Anticommutation bounds for the Kitaev model in a field on a 14-site fragment of the square lattice

With Pauli matrices X, Y, Z on 14 sites, H is the sum of
−2XᵢXⱼ on i–j = 2–5, 4–6, 7–9, 8–10, 11–13
−3YᵢYⱼ on i–j = 1–2, 4–5, 6–7, 8–9, 10–11, 12–13
−ZᵢZⱼ on i–j = 1–4, 2–3, 5–7, 6–8, 9–11, 10–12, 13–14
−2Zᵢ on every site
Bound its lowest eigenvalue E₀.

Bounds, including those on the stars' eigenvalues, are rounded outwards (lower ones down, upper ones up). Percentages come from the printed bounds.

The 32 terms alone give E₀ ≥ −19×2 − 6×3 − 7×1 = −63. If strings P anticommute in pairs, (Σ cP)² = Σ c². Split H into such groups, and add up their minima:
  −2X₂X₅ − 3Y₁Y₂ − 2Z₂ ≥ −√17
  −2X₄X₆ − 3Y₆Y₇ − 2Z₆ ≥ −√17
  −2X₇X₉ − 3Y₈Y₉ − 2Z₉ ≥ −√17
  −2X₈X₁₀ − 3Y₁₀Y₁₁ − 2Z₁₀ ≥ −√17
  −2X₁₁X₁₃ − 3Y₁₂Y₁₃ − 2Z₁₃ ≥ −√17
  −3Y₄Y₅ − 2Z₄ ≥ −√13
  the 15 terms left, one by one, ≥ −23
So E₀ ≥ −5×√17 − √13 − 7×1 − 8×2 ≥ −47.222.

Halving some terms between two groups does better:
  −X₂X₅ − 1.5Y₁Y₂ − 2Z₂ ≥ −√7.25
  −X₂X₅ − 1.5Y₄Y₅ − 2Z₅ ≥ −√7.25
  −X₄X₆ − 1.5Y₄Y₅ − 2Z₄ ≥ −√7.25
  −X₄X₆ − 1.5Y₆Y₇ − 2Z₆ ≥ −√7.25
  −X₇X₉ − 1.5Y₆Y₇ − 2Z₇ ≥ −√7.25
  −X₇X₉ − 1.5Y₈Y₉ − 2Z₉ ≥ −√7.25
  −X₈X₁₀ − 1.5Y₈Y₉ − 2Z₈ ≥ −√7.25
  −X₈X₁₀ − 1.5Y₁₀Y₁₁ − 2Z₁₀ ≥ −√7.25
  −X₁₁X₁₃ − 1.5Y₁₀Y₁₁ − 2Z₁₁ ≥ −√7.25
  −X₁₁X₁₃ − 1.5Y₁₂Y₁₃ − 2Z₁₃ ≥ −√7.25
  −1.5Y₁Y₂ − 2Z₁ ≥ −2.5
  −1.5Y₁₂Y₁₃ − 2Z₁₂ ≥ −2.5
  the 9 terms left, one by one, ≥ −11
So E₀ ≥ −10×√7.25 − 2×2.5 − 7×1 − 2×2 ≥ −42.926.

Or split H into stars, each with the field on a site and half of each of its bonds. Their lowest eigenvalues are at least −2.916 for {1,12}, −3.083 for {2,4…11,13} and −2.5 for {3,14}, so E₀ ≥ −41.662.

From above, take a stabilizer state with Z₁ = Z₂ = Z₃ = Z₄ = Z₅ = Z₆ = Z₇ = Z₈ = Z₉ = Z₁₀ = Z₁₁ = Z₁₂ = Z₁₃ = Z₁₄ = +1. Then Z₁Z₄ = Z₁·Z₄ = +1, Z₂Z₃ = Z₂·Z₃ = +1, Z₅Z₇ = Z₅·Z₇ = +1, Z₆Z₈ = Z₆·Z₈ = +1, Z₉Z₁₁ = Z₉·Z₁₁ = +1, Z₁₀Z₁₂ = Z₁₀·Z₁₂ = +1 and Z₁₃Z₁₄ = Z₁₃·Z₁₄ = +1. The other 11 terms average 0, as each anticommutes with one of these (X₂X₅ with Z₂, X₄X₆ with Z₄, X₇X₉ with Z₇, X₈X₁₀ with Z₈, X₁₁X₁₃ with Z₁₁, Y₁Y₂ with Z₁, Y₄Y₅ with Z₄, Y₆Y₇ with Z₆, …). So E₀ ≤ −14×2 − 7×1 = −35.

A Lanczos vector on 16,384 states certifies E₀ ≤ −40.67677. Relative to that upper bound, the groups are 5.5% off, the stars 2.4% and the stabilizer state 14%. A moment bound minimizes ⟨H⟩ requiring only ⟨O†O⟩ ≥ 0, for O in the span of 1 and:
  the 42 single Paulis (128 moments after symmetry): E₀ ≥ −43.043, 5.8% off
  the 32 terms, knowing only which anticommute (Lovász): E₀ ≥ −41.412, 1.8% off
  the terms, with their true products (235 moments): E₀ ≥ −40.906, 0.56% off
  + all strings on a site or bond (1712 moments, 2 s): E₀ ≥ −40.6831, 0.016% off
  + products of touching terms (2234 moments, 4 s): E₀ ≥ −40.6788, 0.0050% off

Uncertified means of each type of term:
term | Lovász | last relaxation | a ground state
XX | 0.305 | 0.269 | 0.268
YY | 0.482 | 0.435 | 0.435
ZZ | 0.822 | 0.782 | 0.782
Z | 0.855 | 0.881 | 0.882